A sum of squares for a compass model in a field on an open chain of four sites

Each site has a spin ½ with Pauli matrices X, Y, Z, and a string is a product of these. Enclose the lowest eigenvalue E₀ of
  (a) H = −4Z₁Z₂ − X₂X₃ − 4Z₃Z₄ − X₁ − X₂ − X₃ − X₄ − Z₁ − 2Z₂ − 2Z₃ − Z₄
  (b) H = X₁X₂ + Z₂Z₃ + X₃X₄ − X₁ − X₂ − X₃ − X₄ − Z₁ − Z₂ − Z₃ − Z₄

Bounds are rounded outwards (lower ones down, upper ones up). Unless stated otherwise, percentages come from the rounded numbers as printed.

(a) Giving each term its own lowest eigenvalue, E₀ ≥ −19. The aim is to write the energy as a constant plus squares A†A, whose means cannot be negative. H is unchanged by the site permutation (1 4)(2 3). Average the ground state over the group that this generates, and write ≃ between operators that then have equal means. Then H ≃ −8Z₁Z₂ − X₂X₃ − 2X₁ − 2X₂ − 2Z₁ − 4Z₂. In A†A, two strings with real coefficients leave a cross term only if they commute, and a relative factor i reverses that. Take
  A₁ = 4 − 4Z₁ + 3iY₁ − 2iY₁Z₂
    A₁†A₁ = 45 − 32Z₁ − 24X₁ + 16X₁Z₂ − 12Z₂
  A₂ = 12 − X₂X₃ − 8Z₃Z₄ − 2X₃ − 3Z₃ + 2iY₄
    A₂†A₂ = 226 − 24X₂X₃ − 192Z₃Z₄ − 48X₃ − 72Z₃ + 4X₂ + 48Z₄ − 32Z₃X₄ ≃ 226 − 24X₂X₃ − 192Z₁Z₂ − 44X₂ − 72Z₂ + 48Z₁ − 32X₁Z₂
Let W = 2A₁†A₁ + A₂†A₂, and compare it with the energy term by term:
operator | coefficient in W | in 24H
Z₁Z₂ | −192 | −192
X₂X₃ | −24 | −24
X₁ | 2·(−24) = −48 | −48
X₂ | −44 | −48
Z₁ | 2·(−32) + 48 = −16 | −48
Z₂ | 2·(−12) − 72 = −96 | −96
X₁Z₂ | 2·16 − 32 = 0 | 0
1 | 2·45 + 226 = 316 | 0
So 24H ≃ W − 316 − 4X₂ − 32Z₁. As ⟨W⟩ ≥ 0 and no string's mean exceeds 1 in size, E₀ ≥ (−316 − 4 − 32)/24 = −44/3 ≥ −14.6667.

For an upper bound, take these blocks side by side (unnormalized, with Z = 1 on ↑):
  7|↑↑⟩ + |↑↓⟩ + |↓↑⟩ on sites 1 and 2, with ⟨X₁⟩ = ⟨X₂⟩ = 14/51, ⟨Z₁⟩ = ⟨Z₂⟩ = 49/51, ⟨Z₁Z₂⟩ = 47/51
  7|↑↑⟩ + |↑↓⟩ + |↓↑⟩ on sites 3 and 4, with ⟨X₃⟩ = ⟨X₄⟩ = 14/51, ⟨Z₃⟩ = ⟨Z₄⟩ = 49/51, ⟨Z₃Z₄⟩ = 47/51
A term's mean is the product of its parts' means in the blocks. This gives ⟨H⟩ = −4·(47/51) − (14/51)·(14/51) − 4·(47/51) − 14/51 − 14/51 − 14/51 − 14/51 − 49/51 − 2·(49/51) − 2·(49/51) − 49/51 ≤ −14.3106.

Hence −14.6667 ≤ E₀ ≤ −14.3106, a gap of 2.5% of the trial energy's depth below the spectrum's mean (at 0). Numerically (uncertified) E₀ ≈ −14.4454, so the lower bound has 62% of the slack. Of the unrounded lower bound's slack in the ground state, in shares rounded to add up, the squares in turn hold 5%, 21%, and the leftover terms 74%.

(b) Term by term, E₀ ≥ −11. Average as before. Then H ≃ 2X₁X₂ + Z₂Z₃ − 2X₁ − 2X₂ − 2Z₁ − 2Z₂. Take
  A₁ = 5 + 11X₁X₂ − 2X₁ − 6X₂ + Z₃ + iY₁ + 8iY₁X₂
    A₁†A₁ = 252 + 134X₁X₂ − 152X₁ − 88X₂ + 10Z₃ + 22X₁X₂Z₃ + 10Z₁X₂ − 172Z₁ − 4X₁Z₃ − 12X₂Z₃ ≃ 252 + 134X₁X₂ − 152X₁ − 88X₂ + 10Z₂ + 22X₁X₂Z₃ + 10Z₁X₂ − 172Z₁ − 4X₁Z₃ − 12Z₂X₃
  A₂ = 9 + 4Z₂Z₃ + X₃X₄ − 5X₃ − X₄ − 2Z₂ − 5Z₃ − iY₂ − iY₃X₄ + iZ₂Y₃X₄
    A₂†A₂ = 156 + 90Z₂Z₃ + 46X₃X₄ − 92X₃ − 28X₄ − 78Z₂ − 104Z₃ + 2Z₂Z₃X₄ − 8X₂Z₃ − 22Z₂X₃X₄ + 20Z₂X₃ + 4Z₂X₄ + 4X₂ + 2Y₂Y₃X₄ ≃ 156 + 90Z₂Z₃ + 46X₁X₂ − 88X₂ − 28X₁ − 182Z₂ + 2X₁Z₂Z₃ + 12Z₂X₃ − 22X₁X₂Z₃ + 4X₁Z₃ + 2X₁Y₂Y₃
Let W = A₁†A₁ + A₂†A₂:
operator | in W | in 90H
X₁X₂ | 134 + 46 = 180 | 180
Z₂Z₃ | 90 | 90
X₁ | −152 − 28 = −180 | −180
X₂ | −88 − 88 = −176 | −180
Z₁ | −172 | −180
Z₂ | 10 − 182 = −172 | −180
X₁X₂Z₃ | 22 − 22 = 0 | 0
Z₁X₂ | 10 | 0
X₁Z₃ | −4 + 4 = 0 | 0
Z₂X₃ | −12 + 12 = 0 | 0
X₁Z₂Z₃ | 2 | 0
X₁Y₂Y₃ | 2 | 0
1 | 252 + 156 = 408 | 0
So 90H ≃ W − 408 − 4X₂ − 8Z₁ − 8Z₂ − 10Z₁X₂ − 2X₁Z₂Z₃ − 2X₁Y₂Y₃. Thus E₀ ≥ (−408 − 4 − 8 − 8 − 10 − 2 − 2)/90 = −221/45 ≥ −4.9112.

For an upper bound, take these blocks side by side:
  5|↑↑↑⟩ + 4|↑↑↓⟩ + 3|↑↓↑⟩ + |↑↓↓⟩ + |↓↑↑⟩ + |↓↑↓⟩ on sites 1, 2 and 3, with ⟨X₁⟩ = 18/53, ⟨Z₁⟩ = 49/53, ⟨X₂⟩ = 38/53, ⟨Z₂⟩ = 33/53, ⟨X₃⟩ = 48/53, ⟨Z₃⟩ = 17/53, ⟨X₁X₂⟩ = 8/53, ⟨Z₂Z₃⟩ = 1/53
  |↑⟩ on site 4, with ⟨X₄⟩ = 0, ⟨Z₄⟩ = 1
This gives ⟨H⟩ = 8/53 + 1/53 − 18/53 − 38/53 − 48/53 − 49/53 − 33/53 − 17/53 − 1 = −247/53 ≤ −4.6603.

Hence −4.9112 ≤ E₀ ≤ −4.6603, a gap of 5.4% of the trial energy's depth below the spectrum's mean (at 0). Numerically E₀ ≈ −4.7372, so the lower bound has 69% of the slack. The squares hold 4%, 25%, and the leftover terms 71%.